Rydberg blockade on a 21-site patch of the Lieb lattice, at detuning Δ = 3

21 atoms sit on a square grid of spacing 1 (dots are empty):
  .  1  .  2  .  3
  4  5  6  7  8  9
  . 10  . 11  . 12
 13 14 15 16 17 18
  . 19  . 20  . 21
A radius of 1.6 blockades 42 pairs. No such pair may be doubly excited. In units of half the Rabi frequency, H = −Σ σˣᵢ − Δk on the allowed configurations, where k counts excited atoms and Δ = 3. Bound the lowest energy E₀.

Bounds, including those on Hψ/ψ, ⟨k⟩ and the cliques' levels, are rounded outwards (lower ones down, upper ones up). Widths come from the printed bounds.

Keeping the blockade only inside the cliques {1}, {2,6,7}, {3,8,9}, {4,5,10}, {11}, {12}, {13,14,19}, {15,16,20}, {17,18,21} enlarges the space, which can only lower the energy. Each clique is then a superatom whose drive grows as √size, with lowest level −(3 + √(9 + 4×3))/2 > −3.792 and −(3 + √(9 + 4×1))/2 > −3.303, so E₀ ≥ −6×3.792 − 3×3.303 = −32.661.

Off-diagonal elements are ≤ 0, so E₀ ≥ min Hψ/ψ for any ψ > 0 (Barta). The N(k) configurations with k excitations leave at most F(k) atoms free to be excited. Take ψ = 1.56ᵏ. Then Hψ/ψ (last column) is lowest for an excited set that leaves the most free:
k | N | such a set | its free atoms | F | −k/1.56 − 3k − 1.56F ≥
0 | 1 | {} | {1…21} | 21 | −32.76
1 | 21 | {3} | {1,2,4,5,6,7,10…21} | 18 | −31.73
2 | 168 | {2,3} | {1,4,5,10…21} | 15 | −30.69
3 | 658 | {3,12,21} | {1,2,4,5,6,7,10,11,13,14,15,16,19,20} | 14 | −32.77
4 | 1352 | {2,3,12,21} | {1,4,5,10,11,13,14,15,16,19,20} | 11 | −31.73
5 | 1458 | {1,2,3,12,21} | {10,11,13,14,15,16,19,20} | 8 | −30.69
6 | 792 | {2,3,11,12,20,21} | {1,4,5,10,13,14,19} | 7 | −32.77
7 | 198 | {1,2,3,11,12,20,21} | {10,13,14,19} | 4 | −31.73
8 | 23 | {1,2,3,10,11,12,19,20} | {21} | 1 | −30.69
9 | 1 | {1,2,3,10,11,12,19,20,21} | {} | 0 | −32.77
So this ψ gives E₀ ≥ −32.77. From above, ψ = 7.1ᵏ weights the rows by N×50.41ᵏ, mostly k = 7 (5.1%), k = 8 (29.6%) and k = 9 (64.9%). The unrounded weights give ⟨k⟩ ≥ 8.590, so E₀ ≤ −(3 + 2/7.1)⟨k⟩ ≤ −28.18.

Now let ψ be any function of k. Barta gives E₀ ≥ −31.59 if every ratio r(k) = ψ(k+1)/ψ(k) has F(k)r(k) ≤ 31.59 − 3k − k/r(k−1). Rounding each down:
  r(0) = 31.59/21 → 1.5042
  r(1) = (31.59 − 3 − 1/1.5042)/18 → 1.5513
  r(2) = (31.59 − 6 − 2/1.5513)/15 → 1.62
  r(3) = (31.59 − 9 − 3/1.62)/14 → 1.4812
  r(4) = (31.59 − 12 − 4/1.4812)/11 → 1.5354
  r(5) = (31.59 − 15 − 5/1.5354)/8 → 1.6666
  r(6) = (31.59 − 18 − 6/1.6666)/7 → 1.4271
  r(7) = (31.59 − 21 − 7/1.4271)/4 → 1.4212
  r(8) = (31.59 − 24 − 8/1.4212)/1 → 1.9609
and finally 31.59 − 27 − 9/1.9609 ≈ 0.00027 ≥ 0. This is a tridiagonal eigenproblem with squared off-diagonals (k+1)F(k) = 21, 36, 45, 56, 55, 48, 49, 32, 9. Rayleigh's upper bound replaces F(k) by its mean (k+1)N(k+1)/N(k), giving 21, 2²×168/21 ≈ 32.0, 3²×658/168 ≈ 35.3, 4²×1352/658 ≈ 32.9, 5²×1458/1352 ≈ 27.0, 6²×792/1458 ≈ 19.6, 7²×198/792 ≈ 12.3, 8²×23/198 ≈ 7.43, 9²×1/23 ≈ 3.52.

Or each excited atom brings its own factor:
atoms | neighbours | factor | true occupation ≈
3, 21 | 3: {8,9} | 2.72 | 0.91
1, 19 | 1: {4,5,6} | 2.72 | 0.91
2, 20 | 2: {6,7,8} | 2.72 | 0.91
4, 13 | 4: {1,5,10} | 0.49 | 0.001
9, 18 | 9: {3,8,12} | 0.49 | 0.001
5, 14 | 5: {1,4,6,10} | 0.49 | 0.001
7, 16 | 7: {2,6,8,11} | 0.49 | 0.001
12 | 12: {8,9,17,18} | 2.72 | 0.91
6, 15 | 6: {1,2,5,7,10,11} | 0.49 | <0.0001
8, 17 | 8: {2,3,7,9,11,12} | 0.49 | <0.0001
10 | 10: {4,5,6,13,14,15} | 2.72 | 0.91
11 | 11: {6,7,8,15,16,17} | 2.72 | 0.91
Of the 4672 configurations, none is worse than the first of these three:
  none excited, all free: −9×2.72 − 12×0.49 ≥ −30.360
  {3,12,21} excited, {1,2,4,5,6,7,10,11,13,14,15,16,19,20} free: −9 − 3/2.72 − 6×2.72 − 8×0.49 ≥ −30.343
  {2,3,11,12,20,21} excited, {1,4,5,10,13,14,19} free: −18 − 6/2.72 − 3×2.72 − 4×0.49 ≥ −30.326
So E₀ ≥ −30.360, against −32.77 with one factor.

Barta's and Rayleigh's bounds, each optimized separately, with parameters counted after symmetry and widths relative to the 2.7423 that driving provably gains below −27:
  ψ(k), from the two tridiagonal eigenvalues (9 parameters): [−31.5899, −28.2072], 123%
  a factor per excited atom (12 parameters, 0.1 s): [−30.3112, −29.7413], 21%
  × a function of k (20 parameters, 0.2 s): [−29.9581, −29.7414], 7.9%
  × a factor per free atom (30 parameters, 1 s): [−29.7473, −29.7422], 0.19%
  × pair factors at distance 2 in the blockade graph (60 parameters, 5 s): [−29.7464, −29.7422], 0.15%
  eigenvector (all 4672 configurations): [−29.7424, −29.7423]

Eigenvectors also give E₀ ≥ −27.701 at Δ = 2.75 and −31.81 at 3.25. By concavity in Δ, the ground state's ⟨k⟩ lies between 4(29.7423 − 27.701) = 8.1652 and 4(31.81 − 29.7423) = 8.2708. So a measurement finds the one maximum independent set with probability ≥ ⟨k⟩ − 8 ≥ 0.1652 (numerically 0.45).